Bounds on Be₂Li⁹⁺ (isosceles triangle with apex angle 90°, R = 0.8 bohr) carried over from other molecules

Two electrons move in the continuum around fixed nuclei: Be(1) and Be(2) are each a distance R from Li, at an angle of 90°, where R = 0.8. In atomic units Ĥ = h₁ + h₂ + 1/r₁₂, with h = −∇²/2 − 4/r_Be(1) − 3/r_Li − 4/r_Be(2). Energies omit the nuclear repulsion, 2·12/0.8 + 16/1.1314 ≈ 44.142. The point group is C2v, with Be(1) at (0, 0.57, −0.15), Li at (0, 0, 0.41) and Be(2) at (0, −0.57, −0.15). How well do certified results for other charges and sizes bound the energy E of its lowest singlet and triplet, with no new integral?

Bounds are rounded outwards (lower ones down, upper ones up), with L/κ and its weighted sum rounded down and the cost of missing charge up. Percentages come from the printed numbers.

Let another molecule have the certified lower bound L, and fit on some of these centres when enlarged κ times. Scaling gives κT − ΣZ/r + 1/r₁₂ ≥ L/κ with its charges Z, where T is the kinetic energy. Averaging over equivalent placings shares those charges out. From a library of solved molecules of comparable charge and size, a linear program picks some, with weights w that use no more repulsion than Ĥ has (Σw ≤ 1), and leave a share t = 1 − Σwκ ≥ 0 of T. If charges totalling z are missing once w is rounded down, they and tT are bounded like a hydrogenic atom, which costs z²/t for singlets and 5z²/(8t) for triplets. Then E is at least Σ wL/κ less that cost. Each row names a molecule, its charges and the centres that it is put on, and κ is the first two centres' distance here over that in the molecule (rounded up if irrational).

singlets of diatomics | L | κ | Z at Be(1) | Z at Li | L/κ | w
Be₂⁶⁺ (4, 4) on Be(1), Li | −23.854 | 0.8/1 = 0.8 | 2 | 4 | −29.818 | 0.197
B₂⁸⁺ (5, 5) on Be(1), Be(2) | −32.327 | 1.131371/1.25 ≈ 0.9051 | 5 | 0 | −35.717 | 0.351
C₂¹⁰⁺ (6, 6) on Be(1), Li | −50.861 | 0.8/0.8 = 1 | 3 | 6 | −50.861 | 0.368
F₂¹⁶⁺ (9, 9) on Be(1), Be(2) | −110.990 | 1.131371/0.6 ≈ 1.88562 | 9 | 0 | −58.862 | 0.082
weighted sum |  | 0.99791094 | 3.991 | 2.996 | −41.9544 | 0.998

With z = 2·0.009 + 0.004 and t = 0.00208906, E ≥ −41.9544 − 0.2317 = −42.1861.

singlets of up to three centres | L | κ | Z at Be(1) | Z at Li | L/κ | w
Li₂He⁶⁺ (3, 2, 3) on Be(1), Li, Be(2) | −14.205 | 0.8/1.5 = 8/15 | 3 | 2 | −26.635 | 0.185
Li₂He⁶⁺ (3, 2, 3) on Be(1), Li, Be(2) | −17.577 | 0.8/1 = 0.8 | 3 | 2 | −21.972 | 0.514
C₃¹⁶⁺ (6, 6, 6) on Be(1), Li, Be(2) | −86.689 | 0.8/0.5 = 1.6 | 6 | 6 | −54.181 | 0.266
F₂¹⁶⁺ (9, 9) on Be(1), Be(2) | −110.990 | 1.131371/0.6 ≈ 1.88562 | 9 | 0 | −58.862 | 0.033
weighted sum |  | 149653819/150000000 | 3.99 | 2.994 | −32.5757 | 0.998

With z = 2·0.01 + 0.006 and t = 346181/150000000, E ≥ −32.5757 − 0.2930 = −32.8687. From above, the library's best singlet trial function for this shape, that of Li₂He⁶⁺ (3, 2, 3) on Be(1), Li, Be(2), with κ = 0.8, has T ≤ 7.158, 1/r₁₂ ≤ 1.112 and Σ1/r ≥ 3.367 at Be(1)/Be(2) and 2.819 at Li, so E ≤ 7.158/0.8² + (1.112 − 8·3.367 − 3·2.819)/0.8 ≤ −31.666.

triplets of diatomics | L | κ | Z at Be(1) | Z at Li | L/κ | w
Be₂⁶⁺ (4, 4) on Be(1), Li | −22.842 | 0.8/1 = 0.8 | 2 | 4 | −28.553 | 0.294
B₂⁸⁺ (5, 5) on Be(1), Be(2) | −32.235 | 1.131371/1.25 ≈ 0.9051 | 5 | 0 | −35.615 | 0.422
N₂¹²⁺ (7, 7) on Be(1), Be(2) | −65.329 | 1.131371/0.8 ≈ 1.41422 | 7 | 0 | −46.195 | 0.055
O₂¹⁴⁺ (8, 8) on Be(1), Li | −88.981 | 0.8/0.6 = 4/3 | 4 | 8 | −66.736 | 0.227
weighted sum |  | 29928029/30000000 | 3.991 | 2.992 | −41.1140 | 0.998

With z = 2·0.009 + 0.008 and t = 71971/30000000, E ≥ −41.1140 − 0.1762 = −41.2902.

triplets of up to three centres | L | κ | Z at Be(1) | Z at Li | L/κ | w
Be₂H⁷⁺ (4, 1, 4) on Be(1), Li, Be(2) | −24.716 | 0.8/0.8 = 1 | 4 | 1 | −24.716 | 1/3
Be₃¹⁰⁺ (4, 4, 4) on Be(1), Li, Be(2) | −34.012 | 0.8/0.8 = 1 | 4 | 4 | −34.012 | 2/3
weighted sum |  | 1 | 4 | 3 | −30.9134 | 1

No charge is missing, so E ≥ −30.9134. From above, the library's best triplet trial function for this shape, that of Li₂He⁶⁺ (3, 2, 3) on Be(1), Li, Be(2), with κ = 0.8, has T ≤ 9.380, 1/r₁₂ ≤ 0.789 and Σ1/r ≥ 3.692 at Be(1)/Be(2) and 2.406 at Li, so E ≤ 9.380/0.8² + (0.789 − 8·3.692 − 3·2.406)/0.8 ≤ −30.300.

Solving this system directly shows the losses. In brackets is each bound's distance from the direct upper bound, relative to the ionization energy (the ion's ground energy, from a separate trial function, less this level's upper bound: −16.695 + 31.780 = 15.085 for ¹A₁, −16.695 + 30.385 = 13.690 for ³B₂):

spin | direct enclosure | direct, without electron repulsion | carried lower bounds | carried upper bound
singlet | [−31.7808705, −31.7807703] | −33.402 (11%) | −42.1861 (69%), −32.8687 (7.2%) | −31.666 (0.76%)
triplet | [−30.3857451, −30.3857040] | −31.435 (7.7%) | −41.2902 (80%), −30.9134 (3.9%) | −30.300 (0.63%)

The carried bounds alone put the triplet at least 0.7526 above the singlet.